An exciton in a spherical nanocrystal

An electron (1) and a hole (2) have the mass ratio m₂/m₁ = 4. In excitonic units, without image forces, H = −0.4∇₁² − 0.1∇₂² − 1/r₁₂, in the continuum ball r < 2, with ψ = 0 at its wall. Enclose E, the lowest L = 0 level.

Bounds are rounded outwards (lower ones, floors and orbital energies down, and upper ones and Ritz values up). Gaps and differences come from the printed numbers.

With T₁ and T₂ the kinetic terms, 0.6T₁ + 0.06T₂ − 1/r₁₂ is hydrogen-like with 1/μ = 0.492, so it's at least −μ/2 ≥ −1.017. The rest, with 0.4T₁ and 0.94T₂, has independent particles. Their orbitals, bounded by local energies and named as in hydrogen, put floors under the first levels. The last column is an estimate from above, from the largest basis below.
level | orbitals | their energies | floor | Ritz value
1 | 1s 1s | 0.394, 0.231 | −0.392 | 0.132
2 | 2p 2p | 0.807, 0.474 | 0.264 | 0.938
3 | 1s 2s | 0.394, 0.927 | 0.304 | 1.515
4 | 2s 1s | 1.579, 0.231 | 0.793 | 2.148
5 | 3d 3d | 1.328, 0.780 | 1.091 | 2.558
Given a floor ρ under level 2, Temple's inequality is E ≥ ⟨H⟩ − variance/(ρ − ⟨H⟩) for ⟨H⟩ < ρ. Lehmann's method optimizes it, and can use any later floor that exceeds the previous level's Ritz value, as at level 2.

Let x₁, x₂ and x₁₂ be the distances in units of the radius. Trial functions are (1 − x₁)(1 − x₂) times a polynomial Q in them.
Q = 1 has, in the unit ball, ⟨−½∇₁²⟩ = 5, ⟨−½∇₂²⟩ = 5 and ⟨1/x₁₂⟩ = 25/14. In H these count 0.2, 0.05 and −0.5 times. So ⟨H⟩ ≈ 1.0000 + 0.2500 − 0.8929, and E ≤ 0.358. That is above the floor 0.264, so Temple's bound is void.
Q = 2 + x₁ − 2x₁₂ has ⟨−½∇₁²⟩ = 1936/337, ⟨−½∇₂²⟩ = 4279/674 and ⟨1/x₁₂⟩ = 10271/4044. So ⟨H⟩ ≈ 1.1490 + 0.3174 − 1.2699, and E ≤ 0.197. With variance 0.3964, Temple subtracts 0.3964/0.0675: E ≥ −5.68, which is weaker than level 1's floor.
Q = −9 − 8x₁ − 3x₂ + 15x₁₂ + x₁² + 4x₁x₂ + 5x₂² + 4x₁x₁₂ − 4x₂x₁₂ − 6x₁₂² has ⟨−½∇₁²⟩ = 31785/5582, ⟨−½∇₂²⟩ ≈ 6.25703 and ⟨1/x₁₂⟩ = 197561/75357. So ⟨H⟩ ≈ 1.1388 + 0.3129 − 1.3108, and E ≤ 0.141. With variance 0.11186, Temple subtracts 0.11186/0.1231: E ≥ −0.768, which is weaker than level 1's floor.

All Q up to a given degree, with gaps relative to ⟨1/r₁₂⟩ ≈ 1.37:
degree | functions | level whose floor is used | Lehmann lower | Ritz upper | relative gap | seconds, given the integrals
0 | 1 | – | no bound | 0.358 | – | 0.003
1 | 4 | 2 | −4.4 | 0.186 | 3.3 | 0.008
2 | 10 | 2 | −0.62 | 0.1401 | 0.55 | 0.008
3 | 20 | 2 | 0.02 | 0.13270 | 0.082 | 0.009
4 | 35 | 2 | 0.118 | 0.13190 | 0.010 | 0.01
5 | 56 | 2 | 0.1297 | 0.131824 | 0.0016 | 0.01
7 | 120 | 2 | 0.13162 | 0.131816 | 1.4e-4 | 0.02
9 | 220 | 2 | 0.131781 | 0.131815 | 2.5e-5 | 0.04
The first of these printed bounds to beat the floor −0.392 is at degree 3.

At degree 5, keeping only some powers of x₁₂, with the best Ritz value standing for E:
powers | functions | Lehmann | Ritz | E − Lehmann | Ritz − E
0 only | 21 | no bound | 0.280 | – | 0.15
0, 2, 4 | 34 | −5.7 | 0.173 | 5.8 | 0.041
0, 1 | 36 | −1.7 | 0.153 | 1.8 | 0.021

The best function's kinetic energies are 1.167 and 0.3308 (uncertified). First-order theory gives π²/8 − 1.78607/2 ≈ 0.341, which misses a correlation energy of 0.21. As the radius varies:
radius | lower | upper
1.2 | 1.75143 | 1.75144
1.6 | 0.61344 | 0.61346
2 | 0.13178 | 0.13182